Exact dimer ground states of a spin-(1, 1, ½, ½, 1) chain with two dimers and a lone spin per cell

Each cell n ∈ ℤ has spins aₙ, bₙ, cₙ, dₙ and fₙ of lengths 1, 1, ½, ½ and 1 (ħ = 1), in that order. With Tₙ = aₙ + bₙ and Uₙ = cₙ + dₙ,

H = D + λV, D = Σₙ [0.5 Tₙ² + 0.5 Uₙ²], V = Σₙ [dₙ·Tₙ₊₁ + cₙ·Tₙ + 2 aₙ·Uₙ + fₙ·Uₙ].

Singlets on these dimers have energy 0. Bracket the range −λ₋ ≤ λ ≤ λ₊ in which no state is lower.

Bounds are rounded outwards (lower ones down, upper ones up), but values after ≈ are rounded to the nearest. Percentages come from the printed bounds.

If C is a spin, or a sum of spins, outside a dimer of total spin T, and has length at most ℓ, then −r T²/2 ≤ C·T ≤ ℓ T²/2, with r = 1 for ℓ = ½ and ℓ + 1 otherwise, the triplet being the worst case. H ≥ 0 as long as each dimer's term in D pays for its terms in λV.

For λ > 0, the terms of V, grouped by dimer, obey (dₙ₋₁ + cₙ)·Tₙ ≥ −2 Tₙ²/2 and (aₙ + fₙ)·Uₙ + aₙ·Uₙ ≥ −(3 + 2) Uₙ²/2, so λ₊ ≥ 1/5. H is also the sum of the translates of

0.5 T₂² + 0.5 U₂² + λ[d₁·T₂ + c₂·T₂ + 2 a₂·U₂ + f₂·U₂],

which on d₁…f₂ first turns negative at |λ| = 0.2914 for total spin ½, 0.2914 for 3/2, 0.3568 for 5/2 and 0.5459 for 7/2 (and no sooner for any other), so λ₊ ≥ 0.291.

Any state with ⟨λV⟩ < 0 wins once |λ| > ⟨D⟩/|⟨V⟩|. Trial states that gained little or nothing are left out. As a product state that repeats every two cells, couple b₁ + c₁ (spin 3/2) with a₁ to total spin ½, pointing up, so that ⟨a₁·b₁⟩ = −5/3, ⟨a₁·c₁⟩ = −5/6, ⟨bᶻ₁⟩ = 5/9, ⟨cᶻ₁⟩ = 5/18 and ⟨aᶻ₁⟩ = −1/3; likewise b₂ + c₂ with a₂, pointing down; couple f₁ with d₁ to total spin ½, pointing down, so that ⟨d₁·f₁⟩ = −1, ⟨fᶻ₁⟩ = −2/3 and ⟨dᶻ₁⟩ = 1/6; likewise f₂ with d₂, pointing up. Per cell this has ⟨D⟩ = 61/54 and ⟨V⟩ = −10/3, so λ₊ ≤ 61/180 ≈ 0.3389. The best state of a finite run, with singlets and unpolarized lone spins elsewhere, gives λ₊ ≤ 0.2973 on a₁…f₁ (total spin 0) and 0.2958 on c₁…f₂ (1). Matrix-product states of bond dimension χ give λ₊ ≤ 1.2693/4.3143 ≤ 0.2943 (χ = 16). Sharing each term among its copies in a cluster, equally or optimally, gives these lower bounds on λ₊:

best cluster tried of each length | equal shares | optimized | short of 0.2943 by | time
d₁…f₂ | 0.2914 | 0.2914 | 0.99% | 0.07 s
d₁…a₃ | 0.2914 | 0.2914 | 0.99% | 0.2 s
d₁…b₃ | 0.252 | 0.2917 | 0.88% | 4 s

So 0.2917 ≤ λ₊ ≤ 0.2943. The lower bound comes from the row d₁…b₃, and the upper from the state with χ = 16, by separate certificates that are not printed.

For λ < 0, the terms of −V, grouped by dimer, obey −(dₙ₋₁ + cₙ)·Tₙ ≥ −Tₙ²/2 and −(aₙ + fₙ)·Uₙ − aₙ·Uₙ ≥ −(2 + 1) Uₙ²/2, so λ₋ ≥ 1/3. H is also the sum of the translates of

0.5 T₂² + 0.5 U₂² + λ[d₁·T₂ + c₂·T₂ + 2 a₂·U₂ + f₂·U₂],

which on d₁…f₂ first turns negative at |λ| = 0.4738 for total spin ½, 0.45095 for 3/2, 0.45095 for 5/2 and 0.45095 for 7/2 (and no sooner for any other), so λ₋ ≥ 0.45.

As a product state that repeats every cell, couple a₁ + d₁ (spin 3/2) with b₁ to total spin ½, pointing up, so that ⟨a₁·b₁⟩ = −5/3, ⟨b₁·d₁⟩ = −5/6, ⟨aᶻ₁⟩ = 5/9, ⟨dᶻ₁⟩ = 5/18 and ⟨bᶻ₁⟩ = −1/3; point c₁, f₁ up. Per cell this has ⟨D⟩ = 11/9 and ⟨V⟩ = 203/81, so λ₋ ≤ 99/203 ≈ 0.4877. Finite runs give λ₋ ≤ 0.4667 on a₁…f₁ (total spin 2) and 0.4622 on c₁…f₂ (1). Matrix-product states give λ₋ ≤ 1.2714/2.7870 ≤ 0.4562 (χ = 4) and 1.2340/2.7183 ≤ 0.454 (χ = 8). Clusters give these lower bounds on λ₋:

best cluster tried of each length | equal shares | optimized | short of 0.454 by | time
d₁…f₂ | 0.4509 | 0.4509 | 0.68% | 0.1 s
d₁…a₃ | 0.4509 | 0.4509 | 0.68% | 0.2 s
d₁…b₃ | 0.399 | 0.4509 | 0.68% | 3 s

So 0.4509 ≤ λ₋ ≤ 0.454. The lower bound comes from the row d₁…f₂, and the upper from the state with χ = 8, by separate certificates that are not printed.